Delsarte–Yudin bounds for 200 particles on the sphere S⁷ with the Riesz repulsion 1/r⁵

N = 200 classical particles lie on the unit sphere in ℝ⁸, and r is the chord between two. The energy E sums 1/r⁵ over all 19900 pairs, and E₀ is its minimum.

Bounds are rounded outwards (lower ones down, upper ones up). Gaps come from the printed bounds, and shares of the gap are rounded so that they add up.

With t = x·y = 1 − r²/2, a pair has f(t) = 1/(2 − 2t)^(5/2). The zonal polynomials of S⁷ are P₁ = t, P₂ = (8t² − 1)/7, P₃ = (10t³ − 3t)/7, P₄ = (40t⁴ − 20t² + 1)/21, P₅ = (56t⁵ − 40t³ + 5t)/21, P₆ = (896t⁶ − 840t⁴ + 180t² − 5)/231, … By the addition theorem, each structure factor S_k = 1 + (1/100) Σ_pairs P_k(t) is a sum of squares. For h = Σ c_k P_k,
E = 20000 c₀ − 100 h(1) + Σ_pairs (f − h) + 100 Σ_(k≥1) c_k S_k,
so E₀ ≥ 20000 c₀ − 100 h(1) if h ≤ f and c₁, c₂, … ≥ 0.

Where should h touch f? The uniform moments are ⟨t^j⟩ = 0, 1/8, 0, 3/80, 0, 1/64, 0, … If S₁ to S_m vanished, a particle's 199 partners would have Σ t^j = 200⟨t^j⟩ − 1 = −1, 24, −1, 13/2, −1, 17/8, −1, … up to j = m. Rule m, the Gauss or Radau quadrature for these sums, puts w partners at each root t of a polynomial. As f's derivatives are nonnegative, its Hermite interpolant there is an h ≤ f. Each has c_k ≥ 0, and proves E₀ ≥ 100 Σ w f. The last column is the rule's own 1 + Σ w P_(m+1)(t), which no real configuration can make negative. All entries are calculated from the unrounded t and w.
m | polynomial | t (w) | f(t) | lower bound | S_(m+1)
1 | 199t + 1 | −0.005 (199) | 0.1746 | 3474 | −27
2 | (t + 1)(198t − 23) | −1 (21.61), 0.116 (177.39) | 0.03125, 0.2407 | 4337 | −29
3 | 191t² + 7t − 23 | −0.366 (95.69), 0.329 (103.31) | 0.08108, 0.4796 | 5730 | −6.8
4 | (t + 1)(230t² − 32t − 23) | −1 (4.08), −0.254 (113.64), 0.393 (81.28) | 0.03125, 0.1003, 0.6167 | 6165 | −6.5
5 | 390t³ + 70t² − 103t − 7 | −0.581 (33.82), −0.066 (109.79), 0.468 (55.4) | 0.05625, 0.1506, 0.8544 | 6577.3 | −0.96
6 | (t + 1)(128t³ + 10t² − 32t − 1) | −1 (0.63), −0.526 (41.46), −0.031 (105.3), 0.478 (51.61) | 0.03125, 0.06150, 0.1638, 0.9000 | 6626.0 | 1.2
At m = 7, 44t⁴ + 84t³ − t² − 21t − 1 has a root outside (−1, 1). Rule 6 has S₈ = 4.1, S₉ = −0.38, S₁₀ = 0.079, S₁₁ = 0.74, S₁₂ = 2.1.

For an explicit h of degree 5, round the nodes to −0.6, −0.6, −0.05, −0.05, 0.45, 0.45 (doubled where h is tangent). Calculated unrounded and shown to 5 decimals, f's divided differences are
order 0: 0.05459, 0.05459, 0.15648, 0.15648, 0.78799, 0.78799
order 1: 0.0853, 0.18525, 0.37257, 1.26302, 3.58175
order 2: 0.18172, 0.34058, 1.7809, 4.63747
order 3: 0.28883, 1.37174, 5.71314
order 4: 1.03134, 4.13467
order 5: 2.95555
h = 0.05459 + 0.0853(t + 0.6) + 0.18172(t + 0.6)² + 0.28883(t + 0.6)²(t + 0.05) + 1.03134(t + 0.6)²(t + 0.05)² + 2.95555(t + 0.6)²(t + 0.05)²(t − 0.45)
= 0.17612 + 0.41569t + 0.51392t² + 1.32663t³ + 3.54356t⁴ + 2.95555t⁵
= 0.37325 + 1.18312 P₁ + 1.99999 P₂ + 2.40642 P₃ + 1.86037 P₄ + 1.10833 P₅.
Here f − h = (t + 0.6)²(t + 0.05)²(t − 0.45)² f⁽⁶⁾(ξ)/720 ≥ 0, h(1) = 8.9315 and E₀ ≥ 6571.

Rule 6 violates S₉ ≥ 0. Linear programs go further, with h ≤ f proved in interval arithmetic.
degree | k > 6 held at S_k ≈ 0 | nearest shells t (w) with w ≥ 0.01, uncertified | lower bound | next S_k ≤ −0.002 (k ≤ 22) | seconds
9 | 9 | −0.519 (41.89), −0.029 (104.78), 0.479 (51.43) | 6627.6 | S₁₀ = −0.31 | 0.08
10 | 9, 10 | −0.485 (36.84), −0.024 (103.3), 0.48 (51.16) | 6629.8 | – | 0.09

The best of 112 numerical descents has, numerically, 29 kinds of site, with t from −0.998 to 0.606. Its verified energy gives 6629.8 ≤ E₀ ≤ 6676.5. Random positions average 11583, so the correlation energy (the amount that the upper bound saves) is 4907. Relative to the correlation energy, the gap is 65% at degree 1, 48% at 2, 19% at 3, 10% at 4, 2.0% at 5, 1.0% at 6, 1.0% at 9 and 0.95% at 10.

Of the remaining gap of 46.7, Σ (f − h) supplies 39.8% (all shares are uncertified, and from unrounded values). Here the trial's pairs are assigned to the relaxed optimum's nearest shell in t:
r | partners, relaxed | partners, trial | share of gap
1.020 | 51.2 | 50.65 | 30.7%
1.431 | 103 | 103.86 | 7.6%
1.723 | 36.8 | 37.44 | 0.6%
1.815 | 7.20 | 6.31 | 0.1%
2.000 | 0.50 | 0.74 | 0.8%
The S_k supply 60.2%. Forbidding P_k at degree 10 adds the last column to the relative gap. A 0 means zero within the solvers' tolerance.
k | c_k | relaxed S_k | trial S_k | share of gap | loss
1 | 1.24 | 0 | 0.00051 | 0.1% | 105%
2 | 2.22 | 0 | 0.0073 | 3.5% | 59%
3 | 2.76 | 0 | 0.0031 | 1.8% | 41%
4 | 2.46 | 0 | 0.026 | 13.5% | 16%
5 | 1.52 | 0 | 0.041 | 13.3% | 7.8%
6 | 0.505 | 0 | 0.17 | 18.4% | 0.68%
7 | 0 | 1.3 | 1.2 | 0% | 0
8 | 0 | 3.7 | 3.3 | 0% | 0
9 | 0.125 | 0 | 0.21 | 5.7% | 0.077%
10 | 0.102 | 0 | 0.18 | 3.9% | 0.044%

No slack term can exceed the gap, so a ground state has every r ≥ 0.44 (by interval bounds on the last f − h; the trial's least is 0.887) and S₁ ≤ 46.7/(100c₁) ≤ 0.38, or |Σx| ≤ 8.8.